Contact forces on a line: energy bounds for AAB, AAC and AABC with masses 1 : 2 : 2

Particles on a continuous line, at zero total momentum, have H = Σpᵢ²/2mᵢ − Σgᵢⱼ δ(xᵢ − xⱼ), with ħ = 1, masses m_A = 1, m_B = 2 and m_C = 2, and couplings g_AA = 0, g_AB = 1, g_AC = 1 and g_BC = 4. Like particles are bosons. Bound the bottom E of the spectrum of AAB, AAC and AABC, and test its stability.

Bounds given as decimals are rounded outwards (lower ones down, upper ones up), and decimal values of ε down. Percentages come from the printed numbers.

Pairs. If the kinetic energy is shared out as Σaᵢⱼpᵢⱼ², with pᵢⱼ conjugate to xᵢ − xⱼ, each attractive pair contributes at least −g²/4a. With μ the reduced mass, the naive a = 1/[2μ(N − 1)], for N particles, drops the pairs' overall motion, and Hall and Post's a = (mᵢ + mⱼ)/(2μΣm) does not. Their optimized version also mixes spectators' momenta into each pᵢⱼ (particles are numbered alphabetically). Percentages are gaps to the best upper bound, relative to its size.
For AAB, the attractive pairs AB get a = 3/8 and E ≥ 2 × (−2/3) = −4/3 (97%), or a = 9/16 and E ≥ 2 × (−4/9) = −8/9 (31%). With p₁₃ = (p₁ − p₃)/2 − (21/64)p₂, the shares can be a = 0.72817, rounded down, and E ≥ −0.6867 (1.5%).
For AAC, the attractive pairs AC get a = 3/8 and E ≥ 2 × (−2/3) = −4/3 (97%), or a = 9/16 and E ≥ 2 × (−4/9) = −8/9 (31%). With p₁₃ = (p₁ − p₃)/2 − (21/64)p₂, the shares can be a = 0.72817, rounded down, and E ≥ −0.6867 (1.5%).
For AABC, the attractive pairs AB, AC and BC get a = (1/4, 1/4, 1/6) and E ≥ 2 × (−1) + 2 × (−1) − 24 = −28 (162%), or a = (3/8, 3/8, 1/3) and E ≥ 2 × (−2/3) + 2 × (−2/3) − 12 = −44/3 (37%). With p₁₃ = (p₁ − p₃)/2 − (32/87)p₂ − (25/58)p₄, p₁₄ = (p₁ − p₄)/2 − (32/87)p₂ − (25/58)p₃ and p₃₄ = (p₃ − p₄)/2, the shares can be a = (0.3317, 0.3317, 0.4936), rounded down, and E ≥ −11.12 (3.9%).

Orderings. Cut space into the orderings of the particles, and split each contact's g into shares y and y′ for the two orderings that meet there. In one ordering, give the particles numbers u that step up by y from left to right. Completing the squares |∂ᵢΨ + 2mᵢuᵢΨ|², with Σmu shifted to 0, absorbs those shares and leaves the energy ε = −2[Σmu² − (Σmu)²/Σm], so E ≥ min ε. One choice is y = g/2. Another is Barta's, 2mᵢuᵢ = −∂ᵢ ln ψ for ψ = exp(−Σκᵢⱼ|xᵢ − xⱼ|) with κ = μg, and then ε is ψ's local energy. Mirror images are counted together.
For AAB, κ = 0 (AA) and 2/3 (AB).
ordering | ε for y = g/2 | 2mu from ψ | its ε
AAB | −1/2 | −2/3, −2/3, 4/3 | −8/9
ABA | −1 | −2/3, 0, 2/3 | −4/9
Halving is limited by ABA, where u = (0, 1/2, 1) and E ≥ −2[3/2 − 2²/4] = −1 (48%). Barta's choice is limited by AAB, and gives E ≥ −8/9 (31%).
For AAC, κ = 0 (AA) and 2/3 (AC).
ordering | ε for y = g/2 | 2mu from ψ | its ε
AAC | −1/2 | −2/3, −2/3, 4/3 | −8/9
ACA | −1 | −2/3, 0, 2/3 | −4/9
Halving is limited by ACA, where u = (0, 1/2, 1) and E ≥ −2[3/2 − 2²/4] = −1 (48%). Barta's choice is limited by AAC, and gives E ≥ −8/9 (31%).
For AABC, κ = 0 (AA), 2/3 (AB), 2/3 (AC) and 4 (BC).
ordering | ε for y = g/2 | 2mu from ψ | its ε
AABC | −14 | −4/3, −4/3, −8/3, 16/3 | −32/3
AACB | −14 | −4/3, −4/3, −8/3, 16/3 | −32/3
ABAC | −11/3 | −4/3, −4, 0, 16/3 | −12
ABCA | −17 | −4/3, −4, 4, 4/3 | −88/9
ACAB | −11/3 | −4/3, −4, 0, 16/3 | −12
BAAC | −2 | −16/3, 0, 0, 16/3 | −128/9
Halving is limited by ABCA, where u = (0, 1/2, 5/2, 3) and E ≥ −2[22 − 9²/6] = −17 (59%). Barta's choice is limited by BAAC, and gives E ≥ −128/9 (33%).

Best shares. Maximizing min ε, with y + y′ ≥ g at each contact, is a convex problem, whose solution is rounded here. The last column compares its multipliers with the orderings' probabilities in the best one-term trial state, each rounded so that they add up to 1. For AAB:
ordering | y | ε | probability
AAB | 0, 0.586 | −0.6868 | 0.586 / 0.526
ABA | 0.414, 0.414 | −0.6856 | 0.414 / 0.474
So E ≥ −0.6868, and with six decimals in y, E ≥ −0.6863 (1.4%, 0.04 s).
For AAC:
ordering | y | ε | probability
AAC | 0, 0.586 | −0.6868 | 0.586 / 0.526
ACA | 0.414, 0.414 | −0.6856 | 0.414 / 0.474
So E ≥ −0.6868, and with six decimals in y, E ≥ −0.6863 (1.4%, 0.01 s).
For AABC:
ordering | y | ε | probability
AABC | 0, 0.012, 2 | −10.74 | 0.208 / 0.199
AACB | 0, 0.012, 2 | −10.74 | 0.208 / 0.199
ABAC | −0.158, 0.988, 1.174 | −10.73 | 0.109 / 0.104
ABCA | −0.174, 2, −0.174 | −10.73 | 0.330 / 0.365
ACAB | −0.158, 0.988, 1.174 | −10.73 | 0.109 / 0.104
BAAC | 1.158, 0, 1.158 | −10.73 | 0.036 / 0.029
So E ≥ −10.74, and with six decimals in y, E ≥ −10.730 (0.21%, 0.03 s).

Upper bounds. The state exp(−Σ c × gap between neighbours) is continuous if each rate c depends only on the two groups that the gap separates, and an ordering then has weight Π1/c, as does its mirror image.
For AAB, ψ has c = 2/3 (A|AB) and 4/3 (B|AA), and the weighted mean of its ε gives E ≤ −2/3. Rates (0.72, 1.3) give −0.6738, and a sum of six such terms gives −0.6766 (0.2 s).
For AAC, ψ has c = 2/3 (A|AC) and 4/3 (C|AA), and the weighted mean of its ε gives E ≤ −2/3. Rates (0.72, 1.3) give −0.6738, and a sum of six such terms gives −0.6766 (0.2 s).
For AABC, ψ has c = 4/3 (A|ABC), 16/3 (B|AAC), 16/3 (C|AAB), 8/3 (AA|BC) and 16/3 (AB|AC), and the weighted mean of its ε gives E ≤ −32/3. Rates (1.5, 5.3, 5.3, 2.8, 5.4) give −10.696, and a sum of six such terms gives −10.707 (3.3 s).

Result. The same method bounds the fragments, whose energies are the break-up thresholds. For AAB, −0.6863 ≤ E ≤ −0.6766. The thresholds obey E(AB) ≥ −1/3 and E(AA) ≥ 0, so AAB is stable by at least 0.34. For AAC, −0.6863 ≤ E ≤ −0.6766. The thresholds obey E(AC) ≥ −1/3 and E(AA) ≥ 0, so AAC is stable by at least 0.34. For AABC, −10.730 ≤ E ≤ −10.707. The thresholds obey E(ABC) ≥ −9.351, E(BC) + E(AA) ≥ −8.000, E(AAB) ≥ −0.687 and E(AAC) ≥ −0.687, and the rest are no lower than the last, so AABC is stable by at least 1.3.